Quantum Max Cut on a graph with 9 vertices and 15 edges

On 9 qubits, hᵢⱼ = (1 − SWAPᵢⱼ)/2 projects on a singlet. Bound the top eigenvalue λ of Σ hᵢⱼ over the 15 edges 1–2, 1–3, 1–8, 2–3, 2–8, 3–4, 4–5, 4–6, 5–6, 5–9, 6–7, 6–9, 7–8, 7–9, 8–9.

Bounds are rounded outwards (lower ones down, upper ones up). Percentages come from the printed bounds, and the share of λ that the matching achieves is rounded down.

Any state's score bounds λ from below. A maximum cut, {1,2,4,7,9} | {3,5,6,8}, misses 1–2, 5–6, 7–9, and scores 12/2 as a product state. Singlets on the matching 1–8, 3–4, 5–9, 6–7 leave 1/4 on the other edges, and score 4 + 11/4 = 6.75.

From above, a star of d edges has Σh ≤ (d+1)/2, so the positive parts of 2⟨h⟩ − 1 form a fractional matching. Its dual, yᵢ + yⱼ ≥ 1 with y = 1/2 on every vertex, gives λ ≤ (15 + 4.5)/2 = 9.75.

Squares of Hermitian operators are nonnegative, and expand by h² = h and {hᵢⱼ, hᵢₖ} = (hᵢⱼ + hᵢₖ − hⱼₖ)/2.
  (9 − 5(h₁₃ + h₂₃) − 4h₃₄)² = 81 − 42.5(h₁₃ + h₂₃) − 36h₃₄ − 12.5h₁₂ − 10(h₁₄ + h₂₄), weight 5
  (2 − (h₃₄ + h₄₅ + h₄₆))² = 4 − 2(h₃₄ + h₄₅ + h₄₆) − 0.5(h₃₅ + h₃₆ + h₅₆), weight 61
  (7 − 4h₄₅ − 3h₅₆ − 5h₅₉)² = 49 − 24h₄₅ − 19.5h₅₆ − 27.5h₅₉ − 6h₄₆ − 10h₄₉ − 7.5h₆₉, weight 4
  (2 − (h₄₆ + h₅₆ + h₆₇ + h₆₉))² = 4 − 1.5(h₄₆ + h₅₆ + h₆₇ + h₆₉) − 0.5(h₄₅ + h₄₇ + h₄₉ + h₅₇ + h₅₉ + h₇₉), weight 72
  (6 − 4h₆₇ − 3(h₇₈ + h₇₉))² = 36 − 20h₆₇ − 16.5(h₇₈ + h₇₉) − 6(h₆₈ + h₆₉) − 4.5h₈₉, weight 8
  (6 − 3(h₁₈ + h₂₈) − 2(h₇₈ + h₈₉))² = 36 − 16.5(h₁₈ + h₂₈) − 12(h₇₈ + h₈₉) − 4.5h₁₂ − 3(h₁₇ + h₁₉ + h₂₇ + h₂₉) − 2h₇₉, weight 12
  (5 − 3h₅₉ − 2(h₆₉ + h₇₉ + h₈₉))² = 25 − 12h₅₉ − 9(h₆₉ + h₇₉ + h₈₉) − 3(h₅₆ + h₅₇ + h₅₈) − 2(h₆₇ + h₆₈ + h₇₈), weight 13
  (3 − 2(h₁₂ + h₁₃ + h₂₃))² = 9 − 6(h₁₂ + h₁₃ + h₂₃), weight 15
  (3 − 2(h₁₂ + h₁₈ + h₂₈))² = 9 − 6(h₁₂ + h₁₈ + h₂₈), weight 17
  (3 − 2(h₄₅ + h₄₆ + h₅₆))² = 9 − 6(h₄₅ + h₄₆ + h₅₆), weight 8
The weighted sum is ≥ 0, with constant 5×81 + 61×4 + 4×49 + 72×4 + 8×36 + 12×36 + 13×25 + 15×9 + 17×9 + 8×9 = 2538. Dropping non-edges, each coefficient of −h should reach 302:
  1–2: 5×12.5 + 12×4.5 + 15×6 + 17×6 = 308.5
  1–3, 2–3: 5×42.5 + 15×6 = 302.5
  1–8, 2–8: 12×16.5 + 17×6 = 300, short by 2 each
  3–4: 5×36 + 61×2 = 302
  4–5: 61×2 + 4×24 + 72×0.5 + 8×6 = 302
  4–6: 61×2 + 4×6 + 72×1.5 + 8×6 = 302
  5–6: 61×0.5 + 4×19.5 + 72×1.5 + 13×3 + 8×6 = 303.5
  5–9: 4×27.5 + 72×0.5 + 13×12 = 302
  6–7: 72×1.5 + 8×20 + 13×2 = 294, short by 8
  6–9: 4×7.5 + 72×1.5 + 8×6 + 13×9 = 303
  7–8: 8×16.5 + 12×12 + 13×2 = 302
  7–9: 72×0.5 + 8×16.5 + 12×2 + 13×9 = 309
  8–9: 8×4.5 + 12×12 + 13×9 = 297, short by 5
Since h ≤ 1, λ ≤ (2538 + 17)/302 < 8.4603.

Diagonalization certifies 7.86499 ≤ λ ≤ 7.86500. Measured from the lower end, the stars are 24% off and these squares 7.6%. At level k of a hierarchy, a semidefinite program finds the best sum of squares of degree-k polynomials in Paulis or swaps:
  Pauli level 1 (29 moments): λ ≤ 10.5729, 34% off
  swap level 1 (281 moments): λ ≤ 8.0369, 2.2% off
  Pauli level 2 (281 moments, 0.2 s): λ ≤ 7.9154, 0.64% off
  swap level 1 plus products of two edges (822 moments, 0.7 s): λ ≤ 7.86500, <0.001% off

Uncertified ⟨h⟩ at swap level 1 (in brackets, the top eigenstate), for one edge of each symmetry class: 0.24 (0.00) on 1–2, 0.60 (0.69) on 1–3, 0.60 (0.66) on 1–8, 0.67 (0.57) on 3–4, 0.60 (0.59) on 4–5, 0.57 (0.58) on 4–6, 0.24 (0.20) on 5–6, 0.81 (0.82) on 5–9, 0.77 (0.77) on 6–7, 0.38 (0.42) on 6–9, 0.57 (0.53) on 7–8, 0.30 (0.22) on 7–9, 0.50 (0.48) on 8–9. The relaxation puts 12.133 on the 36 pairs within {1…9}, where a total spin ≥ 1/2 allows (9 − 1)(9 + 3)/8 = 12. That constraint alone gives 8.0022, closing 20% of the gap.

Total spin 9/2 scores 0. For each lower total spin S, the top eigenvalue, and its bound from swap level 1 with ⟨hS²⟩ = S(S+1)⟨h⟩ imposed:
  S = 7/2, irrep [8,1], dimension 9 − 1 = 8: 2.951; bound 2.971
  S = 5/2, irrep [7,2], dimension 36 − 9 = 27: 5.362; bound 5.484
  S = 3/2, irrep [6,3], dimension 84 − 36 = 48: 7.001; bound 7.155
  S = 1/2, irrep [5,4], dimension 126 − 84 = 42: 7.865; bound 7.998
Only S = 1/2 has a bound reaching λ.

By the printed squares alone, the matching achieves 6.75/8.4603 ≥ 79.7% of λ.